Bounds on the spin states of a ligand-bridged pair of spin-1 ions, with a hole

The cluster has five orbitals and five electrons, with model parameters in eV:
- ions A and B: orbitals d₁ and d₂ at ε = −11; U = 8, J = 1
- ligand L: orbital p at ε = 0; no interaction
Each atom has Σ εᵢnᵢ + U Σ nᵢ↑nᵢ↓, plus Kanamori's (U − 5J/2)nᵢnⱼ − 2J Sᵢ·Sⱼ + J(c†ᵢ↑c†ᵢ↓cⱼ↓cⱼ↑ + h.c.) for each pair of its orbitals. The hopping −t Σσ (c†ᵢσ cⱼσ + h.c.) has t = 1.5 for A(d₁)–L(p) and B(d₁)–L(p).

E(S) is this finite model's lowest energy with total spin S, measured from −34 eV, the rounded minimum without hopping. Which spin is lowest, and how much of the Hilbert space does a proof need?

Bounds are rounded outwards (lower ones down, upper ones up, after a tiny safety margin that can shift even round values). Unless stated otherwise, differences and percentages come from the printed numbers, and those marked ≤ are rounded up.

Write n(s) for an atom with n electrons and spin s. The atomic multiplets used below are
- A and B: 1(1/2) at −11; 2(1) at −17; 2(0) at −15; 3(1/2) at −14
- L: 0 for any filling

Sort the states of spin S into classes by the multiplet on each atom, merging classes that differ by a symmetry of the bond pattern. If a state's parts have lengths xₖ, then ⟨H⟩ ≥ Σ fₖxₖ² − 2Σ τₖₗxₖxₗ, where fₖ is class k's atomic energy and τₖₗ, for l < k, is the norm of the hopping between two classes. So this comparison matrix's lowest eigenvalue bounds E(S) from below. H also conserves the parity of the electron count in each of {A(d₁), L(p), B(d₁)}, A(d₂) and B(d₂), so each parity sector can have its own matrix, and E(S) is at least the least of their bounds. Numerically a lowest state lies in (odd, odd, odd) for S = 1/2, 3/2 and 5/2. There the matrix has eight classes for S = 1/2, five classes for S = 3/2 and one class for S = 5/2.

class | A L B | f | τ to earlier rows, S = 1/2 | τ to earlier rows, S = 3/2 | τ to earlier rows, S = 5/2 | x² at the bound, S = 3/2 | true weight
1 | 2(1) 1(1/2) 2(1) | 0 | – | – | – | 0.673 | 0.673
2 | 2(1) 1(1/2) 2(0) | 2 | – | – | no such state | 0.036 | 0.036
3 | 3(1/2) 0(0) 2(1) | 3 | 2.12 to 1, 1.06 to 2 | 2.37 to 1, 1.06 to 2 | no such state | 0.201 | 0.201
4 | 2(0) 1(1/2) 2(0) | 4 | – | no such state | no such state | – | –
5 | 3(1/2) 0(0) 2(0) | 5 | 1.84 to 2, 1.50 to 4 | no such state | no such state | – | –
6 | 2(1) 2(0) 1(1/2) | 6 | 2.12 to 1, 1.06 to 2 | 2.37 to 1, 1.06 to 2 | no such state | 0.080 | 0.080
7 | 2(0) 2(0) 1(1/2) | 8 | 1.84 to 2, 1.50 to 4 | no such state | no such state | – | –
8 | 3(1/2) 1(1/2) 1(1/2) | 9 | 1.50 to 3, 1.50 to 5, 1.50 to 6, 1.50 to 7 | 1.50 to 3, 1.50 to 6 | no such state | 0.010 | 0.010

With their entries unrounded, the matrices' lowest eigenvalues are at least −1.9150, −2.1140 and −0.0001. Next, keep all states below a cut in f. Alone they give an upper bound. Keeping their coupling to the rest, whose own block is replaced by floors from its comparison matrix, gives a lower bound. For S = 3/2 the cuts keep 2, 6, 12 and 24 of 24 states. The last row is a verified diagonalization, and the others took 0.2 s in all.

method | E(1/2) | E(3/2) | E(5/2)
classes by charge alone | ≥ −2.364 | ≥ −2.246 | ≥ −0.001
classes by multiplet | ≥ −2.078 | ≥ −2.214 | ≥ −0.001
classes by multiplet and parity | ≥ −1.915 | ≥ −2.114 | ≥ −0.001
cut at 1 eV | [−1.915, 0.001] | [−2.114, 0.001] | [−0.001, 0.001]
cut at 3 eV | [−1.915, 0.001] | [−2.114, 0.001] | [−0.001, 0.001]
cut at 6 eV | [−1.878, −1.193] | [−2.114, −1.387] | [−0.001, 0.001]
cut at 10 eV | [−1.850, −1.849] | [−2.114, −2.113] | [−0.001, 0.001]
all states | [−1.8491, −1.8490] | [−2.1140, −2.1139] | [−0.0001, 0.0001]

For S = 3/2 the multiplet bound in the sector shown is tight to 10⁻⁶ eV before rounding. The ground state is a quartet, and the doublet is 264.8 to 265.0 meV higher. Given its upper bound, the rows down to classes by multiplet already exclude the other spins shown.

With every hopping scaled, the bound by multiplet and parity and a numerical eigenvector give these brackets.

factor | E(1/2) | E(3/2) | E(5/2) | width/|E(3/2)|
0.25 | [−0.13877, −0.13850] | [−0.17172, −0.17171] | [−0.00001, 0.00001] | ≤0.01%
0.5 | [−0.5352, −0.5307] | [−0.64276, −0.64275] | [−0.00001, 0.00001] | ≤0.01%
1.5 | [−3.785, −3.548] | [−3.90041, −3.90040] | [−0.00001, 0.00001] | ≤0.01%
2 | [−5.906, −5.418] | [−5.81824, −5.81823] | [−0.00001, 0.00001] | ≤0.01%